A moment hierarchy for Cr₂₆Ni₆ as a fullerene cage of 12 pentagons and 6 hexagons

Sites 1, 4…20, 23…27, 30, 31, 32 are Cr³⁺ (s = 3/2); sites 2, 3, 21, 22, 28, 29 are Ni²⁺ (s = 1). H = Σ J Sᵢ·Sⱼ over 48 bonds (model values, cm⁻¹):
J = 20 on 1–2, 2–13, 3–4, 3–11, 8–22, 16–29, 18–28, 20–21, 21–25, 22–23, 27–28, 29–30
J = 4 on the path 4–5–…–20, the path 23–24–…–27, 1–5, 1–15, 4–9, 6–17, 7–20, 10–23, 12–32, 14–30, 19–26, 24–32, 27–31, 30–31, 31–32
J = −4 on 2–3, 21–22, 28–29
It has 3.3×10¹⁸ states and 12 site symmetries. Enclose its ground-state energy E₀.

Bounds are rounded outwards (lower ones down, upper ones up). Gaps and percentages come from the printed bounds.

Luttinger–Tisza. As a matrix, J + diag(μ) ⪰ 0 for μ = 22 on {1,4,8,11,13,16,18,20,23,25,27,30}, 58.3 on {2,3,21,22,28,29}, 12 on {5,6,7,12,17,24,31,32} and 5.8 on {9,10,14,15,19,26}. Then H + ½Σ μSᵢ² is a sum of squares, and E₀ ≥ −½Σ μ s(s+1) = −½(12×22×3.75 + 6×58.3×2 + 8×12×3.75 + 6×5.8×3.75) ≥ −1090.05. With s² instead, unentangled states have ⟨H⟩ ≥ −619.05.

Or split H into solvable pieces and their symmetry images, and add up the minima. S(A) sums the spins on the sites A:
  2 S₁·S(2,5,15) ≥ −2×(3/2)×(4 + 1) = −15 [12 images]
  2 S₅·S(1,4,6) ≥ −2×(3/2)×(9/2 + 1) = −16.5 [6 images]
  2 S₆·S(5,7,17) ≥ −2×(3/2)×(9/2 + 1) = −16.5; likewise S₃₂·S(12,24,31)
  2 S₉·S(4,8,10) ≥ −2×(3/2)×(9/2 + 1) = −16.5 [6 images]
  18 S₂·S(1,13) ≥ −18×1×(3 + 1) = −72; likewise S₃·S(4,11), S₂₁·S(20,25), S₂₂·S(8,23), S₂₈·S(18,27) and S₂₉·S(16,30)
  −4 S₂·S₃ ≥ −4×1×1 = −4; likewise S₂₁·S₂₂ and S₂₈·S₂₉
Pairs in several pieces get their full J: 18 + 2 = 20 on 1–2; 2×2 = 4 on 1–5, 1–15, 5–6, 9–10 (and pairs equivalent by symmetry). So E₀ ≥ −12×15 − 6×16.5 − 2×16.5 − 6×16.5 − 6×72 − 3×4 = −855. Luttinger–Tisza's optimum would make 18 S₂·S(1,13) ≈ −98, below its minimum.

Matrix-product states of spin 1 keeping 10, 30, 100 and 300 multiplets (140 s) certify E₀ ≤ −742.17, −752.59, −756.27 and −759.73. From below, minimize ⟨H⟩ over moments that obey ⟨O†O⟩ ≥ 0 for O in a growing span of operators, and two commutator conditions that any ground state meets. Quadratics are Sᵢ·Sⱼ, Sᵢ×Sⱼ and the symmetric traceless tensors SᵢᵃSⱼᵇ (also with i = j). Gaps are relative to the best trial energy, −759.73:
  the identity and the 32 spins, which is Luttinger–Tisza with the best μ (55 moments, <0.1 s): E₀ ≥ −1089.93, gap 43%
  + quadratics on the 48 bonds (544 moments, 0.4 s): E₀ ≥ −783.92, gap 3.2%
  + quadratics on 144 pairs within distance 2 (2771 moments, 10 s): E₀ ≥ −774.33, gap 1.9%
  + ⟨[H, Sᵢ·Sⱼ×Sₖ]⟩ = 0 on connected sites (2771 moments, 13 s): E₀ ≥ −774.16, gap 1.9%
  + ⟨[O†, [H, O]]⟩ ≥ 0 on bonds (2771 moments, 13 s): no gain at this precision
So −24.193 ≤ E₀/32 ≤ −23.741. Entanglement gains at least −619.05 + 759.73 = 140.68 cm⁻¹, and the enclosure's width, 14.43, is 10% of that.

The quadratics gain 315.6 in reaching −774.33. That bound falls to −798.69 (8% of the gain lost) without Sᵢ·Sⱼ, falls to −946.99 (55% of the gain lost) without Sᵢ×Sⱼ and falls to −774.37 (under 1% of the gain lost) without the tensors.

Uncertified mean ⟨Sᵢ·Sⱼ⟩ in the last relaxation (trial state in brackets), for 96 of the 496 pairs:
  distance 1: −1.94 (−1.94) on 12 pairs like 1–2, −2.52 (−2.44) on 12 pairs like 1–5, −2.15 (−2.00) on 12 pairs like 1–15, 0.61 (0.61) on 3 pairs like 2–3, −2.62 (−2.58) on 6 pairs like 5–6, −1.21 (−0.95) on 3 pairs like 9–10
  distance 2: −1.02 (−1.03) on 12 pairs like 1–3
  distance 3: −1.80 (−1.73) on 12 pairs like 1–7
  distance 4: 1.65 (1.56) on 12 pairs like 1–8
  distance 5: −1.34 (−1.10) on 12 pairs like 1–19
The pieces' gap of 13% arises as the trial state's unrounded correlations give 2 S₁·S(2,5,15) ≈ −12.8 against −15, 2 S₅·S(1,4,6) ≈ −14.9 against −16.5, 2 S₆·S(5,7,17) ≈ −15.50 against −16.5, 2 S₉·S(4,8,10) ≈ −9.9 against −16.5, 18 S₂·S(1,13) ≈ −69.9 against −72 and −4 S₂·S₃ ≈ −2.4 against −4.

With ⟨H⟩ at most the trial energy, quadratics and commutators certify that in any ground state ⟨Sᵢ·Sⱼ⟩, averaged over the 3 pairs like 2–3, is in [0.1, 0.86], out of [−2, 1]. Likewise S(S+1) ≤ 45.9, so the total spin is at most 6.